Extended Bose–Hubbard model on the kagome lattice at fixed chemical potential: moment bootstrap

Each site of the infinite kagome lattice (corner-sharing triangles) holds any number of bosons, n = b†b. A site has 4 neighbours.
H = −Σ_⟨ij⟩ (b_i†b_j + h.c.) + (2/3) Σ_⟨ij⟩ n_i n_j + 6 Σ n_i(n_i − 1) − 3 Σ n_i.
Bound e, the lowest energy per site over all particle numbers.

Bounds and proved ranges are rounded outwards (lower ends down, upper ends up). Gaps come from the rounded bounds.

For a first lower bound, dropping (b_i − b_j)†(b_i − b_j) ≥ 0 and n_i n_j ≥ 0 from every bond leaves 6n(n − 1) − 7n on each site. For n = 0, 1, 2, … this convex function starts 0, −7, −2, 15, so e ≥ −7.

Trial states give the upper bounds −2.877 from a mean-field product with ⟨n⟩ = 0.76 and |⟨b⟩| = 0.73; −2.967 from a product of clusters of 3 sites.

The bootstrap works with the moments of a large periodic lattice's ground state, which stays a ground state when averaged over the space group, complex conjugation and the global phase. Let 1 be a neighbour of site 0, and average over the choices. Then
e = −3⟨n⟩ + 6⟨b†²b²⟩ − 4⟨b₀†b₁⟩ + (4/3)⟨n₀n₁⟩.
Minimizing this under constraints that the ground state obeys gives a lower bound. For any operators O, the matrix ⟨O†O′⟩ is positive (positivity), and ⟨[H, O]⟩ = 0 (stationarity). As no O can lower the energy, the matrix G(O, O′) = ½⟨O†[H, O′] + O′†[H, O]⟩ is positive too (stability). For example,
G(b, b) = 3⟨n⟩ − 12⟨b†²b²⟩ + 4⟨b₀†b₁⟩ − (8/3)⟨n₀n₁⟩
G(b†, b†) = −3 + (71/3)⟨n⟩ + 12⟨b†²b²⟩ − 4⟨b₀†b₁⟩ + (8/3)⟨n₀n₁⟩
G(n, n) = 4⟨b₀†b₁⟩
G(b², b²) = −6⟨b†²b²⟩ − 24⟨b†³b³⟩ + 8⟨b₀†²b₀b₁⟩ − (16/3)⟨b₀†²b₁†b₀²b₁⟩
G(b†b², b†b²) = −9⟨b†²b²⟩ − 33⟨b†³b³⟩ − 12⟨b†⁴b⁴⟩ + 8⟨b₀†²b₀b₁⟩ − (8/3)⟨b₀†²b₁†b₀²b₁⟩ + 4⟨b₀†³b₀²b₁⟩ − (8/3)⟨b₀†³b₁†b₀³b₁⟩
G(b†², b†²) = 12 + (536/3)⟨n⟩ + 150⟨b†²b²⟩ + 24⟨b†³b³⟩ − 16⟨b₀†b₁⟩ + (64/3)⟨n₀n₁⟩ − 8⟨b₀†²b₀b₁⟩ + (16/3)⟨b₀†²b₁†b₀²b₁⟩
G(b, b†b²) = −9⟨b†²b²⟩ − 12⟨b†³b³⟩ + 4⟨b₀†²b₀b₁⟩ − (8/3)⟨b₀†²b₁†b₀²b₁⟩

The first rung is positivity for the operators 1, b₀², b₀³, and b, b† and n on site 0 and its 4 neighbours. Later rungs add stationarity and stability, which grow with the moments in use, and these groups of operators with their adjoints (not counting any that the first rung has):
hops (8 operators): b_i†b_j, n_j on bonds at site 0
far (44 operators): b within three steps
two-step (28 operators): b_i†b_k for two-step paths that contain site 0, other than the hops
cubics (42 operators): b_i, n_i b_i, n_i b_j, b_i†b_j² on the hops' bonds
pairs (17 operators): b_i², b_i b_j there
quartics (25 operators): b_i†²b_i², b_i†²b_i b_j, n_i n_j there
integers: ⟨O†(n₀ − m)(n₀ − m − 1)O′⟩ is positive, for m = 0…3 and O of degree 2 or less
Each dual certificate is checked in interval arithmetic. Its residual is controlled by a priori bounds ⟨b†ᵏbᵏ⟩ ≤ 1.6, 0.93, 0.51, 0.37, … for k = 1, 2, …, which follow from G(bᵏ, bᵏ) ≥ 0.

Each row keeps the earlier constraints. Where there was a choice, the first column shows the gap that each candidate would leave, and the best was taken. Gaps to −2.967 are relative to the size of the best trial state's hopping energy, which is 2.16.
gap if added | added | moments | largest matrix | e ≥ | gap | seconds (other candidates excluded)
– | first rung | 9 | 6 | −5.667 | 125% | 0.02
– | stationarity and stability | 26 | 6 | −5.667 | 125% | 0.03
hops 37%, far 125%, two-step 59%, cubics 25%, pairs 125%, quartics 125%, integers 125% | cubics | 72 | 26 | −3.514 | 25% | 0.07
hops 22%, far 21%, two-step 23%, pairs 23%, quartics 23%, integers 25% | far | 220 | 48 | −3.429 | 21% | 0.2
hops 20%, two-step 20%, pairs 20%, quartics 20%, integers 21% | hops | 245 | 48 | −3.392 | 20% | 0.3
two-step 17%, pairs 19%, quartics 16%, integers 16% | quartics | 1296 | 48 | −3.310 | 16% | 4
two-step 13%, pairs 14%, integers 13% | two-step | 1353 | 67 | −3.241 | 13% | 6
pairs 11%, integers 11% | integers | 1363 | 67 | −3.205 | 11% | 7
– | pairs | 1365 | 67 | −3.204 | 11% | 7
The last rung has 91 stationarity equations. Its gap is 21% without stability, 14% without quartics, 14% without cubics, 13% without hops, 13% without two-step, 13% without far and still 11% without any one of integers, stationarity or pairs.

Some optimal moments of the first and last rungs follow. They are uncertified, and quantities at an optimum use their unrounded values. Extremizing a moment on the last rung, with the energy held below the best trial state's, proves a range for it. A dash marks a first-rung moment that isn't in e, or a range that wasn't calculated.
moment | first rung | last rung | proved range
⟨n⟩ | 1.00 | 0.79 | 0.65 to 0.92
⟨b†²b²⟩ | 0.00 | 0.12 | 0.05 to 0.18
⟨b₀†b₁⟩ | 1.00 | 0.58 | 0.43 to 0.63
⟨n₀n₁⟩ | 1.000 | 0.563 | –
⟨b†³b³⟩ | – | 0.007 | –
At the last optimum, G(b, b†b²)² ≤ G(b, b) G(b†b², b†b²) reads 0.424² ≤ 1.73 × 0.402. The density is strictly between 0 and 1, which excludes a Mott insulator of integer filling. In all, −3.204 ≤ e ≤ −2.967. Fitted to the last rung's moments, the operator A ≈ b₀ + 2.19n₀b₀ − 0.43 Σ_j b_j + 0.0063n₀ Σ_j b_j − 0.079 Σ_j n_j b_j has ⟨A†A⟩ = 0.0018 before rounding, against 0.79 for its first term alone, so its square is a nearly tight constraint.

With stationarity, stability, cubics, far and hops added, at other chemical potentials:
coefficient of Σ n | e ≥ | trial state's e | ⟨n⟩
3 | −0.167 | −0.075 | 0.07 to 0.31
0 | −1.34 | −1.06 | 0.33 to 0.69
−6 | −6.12 | −5.58 | 0.78 to 1.19
−9 | −9.42 | −8.77 | 0.95 to 1.40